Which of P, Q, G, T1 and T2 are needed: 8 electrons in 6 orbitals of nitrosyl fluoride with its N–F bond stretched to 3.00 Å

Nitrosyl fluoride (FNO, SMILES O=NF), with its N–F bond stretched from 1.49 to 3.00 Å. Bond lengths in Å: O–N 1.14. We keep 8 electrons in 6 localized RHF/cc-pVDZ orbitals, and freeze the other 16. Filled in the mean field: 1 = σ(N–F), 2 = sp(N), 3 = π(O–N), 4 = p(F). Empty: 5 = π*(O–N), 6 = σ*(O–N–F).

H = Σ h_pq E_pq + ½ Σ (pq|rs)(E_pq E_rs − δ_qr E_ps), where E_pq = a_p†a_q + b_p†b_q, and a and b annihilate up and down electrons. Our bounds are for this finite model, defined by these rounded integrals, with h_pq = h_qp, (pq|rs) = (qp|rs) = (rs|pq) and all others zero. All energies are in millihartree.
h11 = −3220, h22 = −3522, h33 = −3095, h44 = −3268, h55 = −2920, h66 = −3082, h12 = −27, h16 = 101, h26 = −64, h34 = −4, h35 = 269, h45 = −8
(11|11) = 656, (11|22) = 253, (11|33) = 211, (11|44) = 678, (11|55) = 229, (11|66) = 324, (22|22) = 803, (22|33) = 452, (22|44) = 179, (22|55) = 591, (22|66) = 540, (33|33) = 636, (33|44) = 155, (33|55) = 584, (33|66) = 484, (44|44) = 879, (44|55) = 164, (44|66) = 269, (55|55) = 629, (55|66) = 520, (66|66) = 528
(12|12) = 16, (13|13) = 2, (14|14) = 35, (15|15) = 4, (16|16) = 143, (23|23) = 31, (25|25) = 87, (26|26) = 76, (35|35) = 180, (36|36) = 14, (46|46) = 7, (56|56) = 22
(11|12) = 5, (11|16) = −180, (11|26) = 18, (11|35) = −23, (11|45) = 8, (22|12) = −4, (22|16) = 149, (22|26) = −2, (22|34) = 2, (22|35) = −162, (22|45) = −6, (33|12) = −1, (33|16) = 123, (33|26) = −2, (33|34) = −1, (33|35) = 75, (33|45) = −6, (44|12) = 4, (44|16) = −221, (44|26) = 17, (44|34) = −1, (44|35) = −12, (44|45) = 12, (55|12) = −1, (55|16) = 139, (55|34) = 1, (55|35) = −36, (55|45) = −6, (66|12) = 1, (66|16) = 93, (66|26) = 5, (66|35) = −34, (66|45) = −3
(12|16) = −1, (12|26) = 34, (13|15) = −2, (13|36) = 5, (13|56) = −3, (14|25) = −1, (14|46) = −16, (14|56) = −1, (15|36) = −3, (15|56) = 9, (16|26) = −5, (16|34) = 1, (16|35) = −16, (16|45) = −6, (23|24) = 1, (23|25) = −50, (23|56) = −1, (24|25) = −1, (25|36) = −1, (25|56) = 1, (26|35) = −2, (34|35) = −2, (36|56) = −5

We want the energy E of the lowest singlet to within 0.3. In which order should the standard conditions be added, and which make others redundant? The variational 2-RDM (two-electron reduced density matrix) lower bound, or bootstrap, is a semidefinite program. Its unknowns are the one- and two-body moments (expectation values), and it minimizes ⟨H⟩ under conditions that the true state meets. The moments that it finds, the minimizer, need not be those of any state. They can be taken real, and averaged over spin rotations and the changes of orbitals' signs that leave H unchanged. They obey the sum rules ⟨N⟩ = 8, ⟨E_pq N⟩ = 8⟨E_pq⟩ and ⟨S²⟩ = 0, with ⟨b_p†a_q S₊⟩ = 0 since S₊ = Σ a_p†b_p annihilates a singlet. The usual conditions are ⟨O†O⟩ ≥ 0 for every O that removes two electrons (the P condition), adds two (Q) or moves one (G), and each splits into a singlet and a triplet block by the spin of O. We start with Q alone. We leave aside doublet T2, which is by far the largest block. At each step we try several further conditions, and keep the cheapest that meets the target, or else the cheapest that gains at least three quarters as much as the best.

For orbital 1, say, α1 = a1†a1, β1 = b1†b1, α1′ = 1 − α1, n1 = E11, m1 = 2 − n1, S1 is its spin, and z1, s1 and d1 project on zero, single and double occupation. A configuration lists the number of electrons in each orbital. The upper bound comes from a trial state, here the lowest singlet eigenvector, at −15818.753. Its main configurations, with their weights rounded down, are 222200 49.3%, 122201 29.3%, 022202 17.0%, 220220 1.7%, 120221 1.0%, 020222 0.62%. Numbers are computed in floating point unless they are called proved. Proved bounds are rounded outwards. Unproved energies and gains can be off by 1 in their last digit, as we round them so that they add up. Working uses the printed numbers, an expectation value given without working uses the unrounded moments, and a 0 may be a small number rounded.

Step 1. Q alone gives −15941.448, which leaves a gap of 122.695. We show a few of the moments, rounded, in units of 10⁻³. We mostly pick ones that differ a lot from the trial state's, or that a test below depends on.
moment | meaning | trial state | minimizer
d5 | π*(O–N) doubly occupied | 38 | −967
m1n5 | holes in σ(N–F) times electrons in π*(O–N) | 53 | −1288
m1n6 | holes in σ(N–F) times electrons in σ*(O–N–F) | 1023 | 2701
S1·S5 | spin correlation of σ(N–F) and π*(O–N) | −1 | −997
S5·S6 | spin correlation of π*(O–N) and σ*(O–N–F) | 0 | −477
E61E35 | electrons from σ(N–F) to σ*(O–N–F) and from π*(O–N) to π(O–N) | −7 | 370
E61E53 | electrons from σ(N–F) to σ*(O–N–F) and from π(O–N) to π*(O–N) | 6 | 340
Against the trial state, the minimizer changes the terms of H that move no electrons by −332.07. Among the others, it saves most on moving two electrons from σ(N–F) and π*(O–N) to π(O–N) and σ*(O–N–F) (−11.85), then two electrons from σ(N–F) and π(O–N) to π*(O–N) and σ*(O–N–F) (−10.49), then an electron from π(O–N) to π*(O–N) (−7.96).

To find the numbered tests, we scan thousands of simple inequalities at the minimizer, and pick a few that it breaks, favouring short ones with a large estimated gain.

(1) This tests a diagonal element of P on π*(O–N), with u = a5b5.
⟨u†u⟩ = ⟨α5β5⟩ = ⟨d5⟩ = −967, which is impossible. The trial state gives 38.

(2) An odd number of electrons in σ(N–F), sp(N) and π*(O–N) leaves a net spin. With Y = m1 + m2 + n5 − 1 and T = S1 + S2 + S5, Y + 2Tz is odd, so its square is at least 1, and averaging over rotations gives 3Y² + 4T² ≥ 3.
⟨Y²⟩ = ⟨1 − m1 − m2 − n5 + 2 z1 + 2 z2 + 2 d5 + 2 m1m2 + 2 m1n5 + 2 m2n5⟩ = 1000 − 1350 − 2 − 33 + 2(0) + 2(0) + 2(−967) + 2(0) + 2(−1288) + 2(0) = −4895
⟨T²⟩ = ⟨¾ s1 + ¾ s2 + ¾ s5 + 2 S1·S2 + 2 S1·S5 + 2 S2·S5⟩ = ¾(1350) + ¾(2) + ¾(1967) + 2(0) + 2(−997) + 2(−1) ≈ 493
⟨3Y² + 4T² − 3⟩ = 3(−4895) + 4(493) − 3000 = −15713, which is impossible. The trial state gives 448.

Erdahl's T1 condition is ⟨O†O + OO†⟩ ≥ 0 for any sum O of products of three annihilators. The three-body terms cancel. T2 is like T1, but for products of a creator followed by two annihilators. Doublet or quartet limits O to that spin.
A condition's cost is its number of Lagrange multipliers: one for an equation or inequality, and r(r + 1)/2 for each spin block with r rows, which makes 2034 for P, Q and G. Its least eigenvalue is that of its matrix at the current minimizer, in the moments' units, with a row for each distinct product of operators. Its gain is the rise in the bound when we add it and solve again.
condition | cost | least eigenvalue | gain
singlet P | 231 | −999 | 36.897
triplet P | 120 | 0 | 0.000
singlet G | 666 | −1999 | 112.510
triplet G | 666 | −999 | 39.205
doublet T1 | 2485 | −999 | 103.801
quartet T1 | 210 | 0 | 0.000
quartet T2 | 4095 | −999 | 104.217
We keep singlet G, and the gap falls to 10.185.

Step 2. The unit is now 10⁻⁴.
moment | meaning | trial state | minimizer
d5 | π*(O–N) doubly occupied | 383 | −9
z3 | π(O–N) empty | 341 | 465
S3·S5 | spin correlation of π(O–N) and π*(O–N) | −1 | −91
S5·S6 | spin correlation of π*(O–N) and σ*(O–N–F) | −2 | −606
E61 | an electron from σ(N–F) to σ*(O–N–F) | 2291 | 1977

(3) Let T = S2 + S3 + S5, the spin of sp(N), π(O–N) and π*(O–N), and X = s5 − s2 − s3. If just 5 is singly occupied, X = 1 and a spin is left over, so T² ≥ ¾. Otherwise X ≤ 0. So T² ≥ ¾X.
⟨T² − ¾X⟩ = ⟨(3/2) s2 + (3/2) s3 + 2 S2·S3 + 2 S2·S5 + 2 S3·S5⟩ = (3/2)(1) + (3/2)(−206) + 2(−6) + 2(−2) + 2(−91) = −505.5, which is impossible. The trial state gives 45.

(4) This tests the spins and occupations of π(O–N) with the G operators u = α3′ and v = β3′.
⟨u†u⟩ = ⟨α3′⟩ = ⟨½ m3⟩ = ½(725) = 362.5
⟨v†v⟩ = ⟨β3′⟩ = ⟨½ m3⟩ = ½(725) = 362.5
⟨u†v⟩ = ⟨α3′β3′⟩ = ⟨z3⟩ = 465
For O = u − v, ⟨O†O⟩ = 362.5 + 362.5 − 2(465) = −205, which is impossible. The trial state gives 13.4.

condition | cost | least eigenvalue | gain
singlet P | 231 | −1964 | 4.474
triplet P | 120 | 11 | 0.000
triplet G | 666 | −670 | 5.366
doublet T1 | 2485 | −2042 | 7.719
quartet T1 | 210 | 2.0 | 0.000
quartet T2 | 4095 | −2038 | 9.265
We keep doublet T1, and the gap falls to 2.466.

Step 3.
moment | meaning | trial state | minimizer
m3 | holes in π(O–N) | 695 | 677
m4 | holes in p(F) | 7 | 136
z2 | sp(N) empty | 45 | 86
m1n6 | holes in σ(N–F) times electrons in σ*(O–N–F) | 10233 | 9896
E52² | a pair from sp(N) to π*(O–N) | −1268 | −1647

(5) This tests the spins and occupations of sp(N) and π(O–N) with the G operators u = b3†a3, v = b2†a2 and w = b5†a5.
⟨u†u⟩ = ⟨α3β3′⟩ = ⟨½ m3 − z3⟩ = ½(677) − 344 = −5.5, which is already impossible
⟨v†v⟩ = ⟨α2β2′⟩ = ⟨½ m2 − z2⟩ = ½(165) − 86 = −3.5, which is already impossible
⟨w†w⟩ = ⟨α5β5′⟩ = ⟨½ n5 − d5⟩ = ½(887) − 402 = 41.5
⟨u†v⟩ = ⟨−a2†b3†b2a3⟩ = ⟨⅔ S2·S3⟩ = ⅔(−10) ≈ −6.7
⟨u†w⟩ = ⟨−a3†b5†b3a5⟩ = ⟨⅔ S3·S5⟩ = ⅔(−13) ≈ −8.7
⟨v†w⟩ = ⟨−a2†b5†b2a5⟩ = ⟨⅔ S2·S5⟩ = ⅔(−3) = −2
For O = 4u + 3v + w, ⟨O†O⟩ = 16(−5.5) + 9(−3.5) + 41.5 + 24(−6.7) + 8(−8.7) + 6(−2) ≈ −320, which is impossible. The trial state gives 192.

(6) The spin of π(O–N) can't pair fully with sp(N) and π*(O–N) at once. They have spin j ≤ 1, and its product with a spin ½ is at least −(j + 1)/2. So S3·(S2 + S5) ≥ −s3.
⟨s3 + S2·S3 + S3·S5⟩ = −11 + (−10) + (−13) = −34, which is impossible. The trial state gives 11.8.

condition | cost | least eigenvalue | gain
singlet P | 231 | −3.3 | 0.025
triplet P | 120 | 49 | 0.000
triplet G | 666 | −38 | 0.972
quartet T1 | 210 | 8.3 | 0.000
quartet T2 | 4095 | −46 | 1.833
The last addition has cut the gain of singlet P from 4.474 to 0.025. We keep quartet T2, and the gap falls to 0.633.

In one more step we solve with 4 conditions, but the one that we would keep narrows the gap by under 1%. We stop without it.

The bound falls short of the target.

T2′ extends T2 by letting each of its two squares add its own single annihilators, on any of the same orbitals, to O.
We are left with singlet Q, triplet Q, singlet G, doublet T1 and quartet T2, which cost 7597 and leave 0.633. For comparison, P, Q and G leave 1.953, and all nine blocks leave 0.626. Adding all of T2′ to those, at a cost of 30201, would leave 0.116.

For the conditions that we kept, the Lagrange multipliers write H as a constant plus terms with nonnegative expectation values (a sum-of-squares certificate, too long to print). Rounding them and the trial state, checking in exact arithmetic and rounding the result outwards proves −15819.386 ≤ E ≤ −15818.752.
Evaluating the certificate in the trial state shows where the remaining gap is, rounded so as to add up: 0.181 in singlet Q, 0.005 in triplet Q, 0.224 in singlet G, 0.048 in doublet T1 and 0.175 in quartet T2.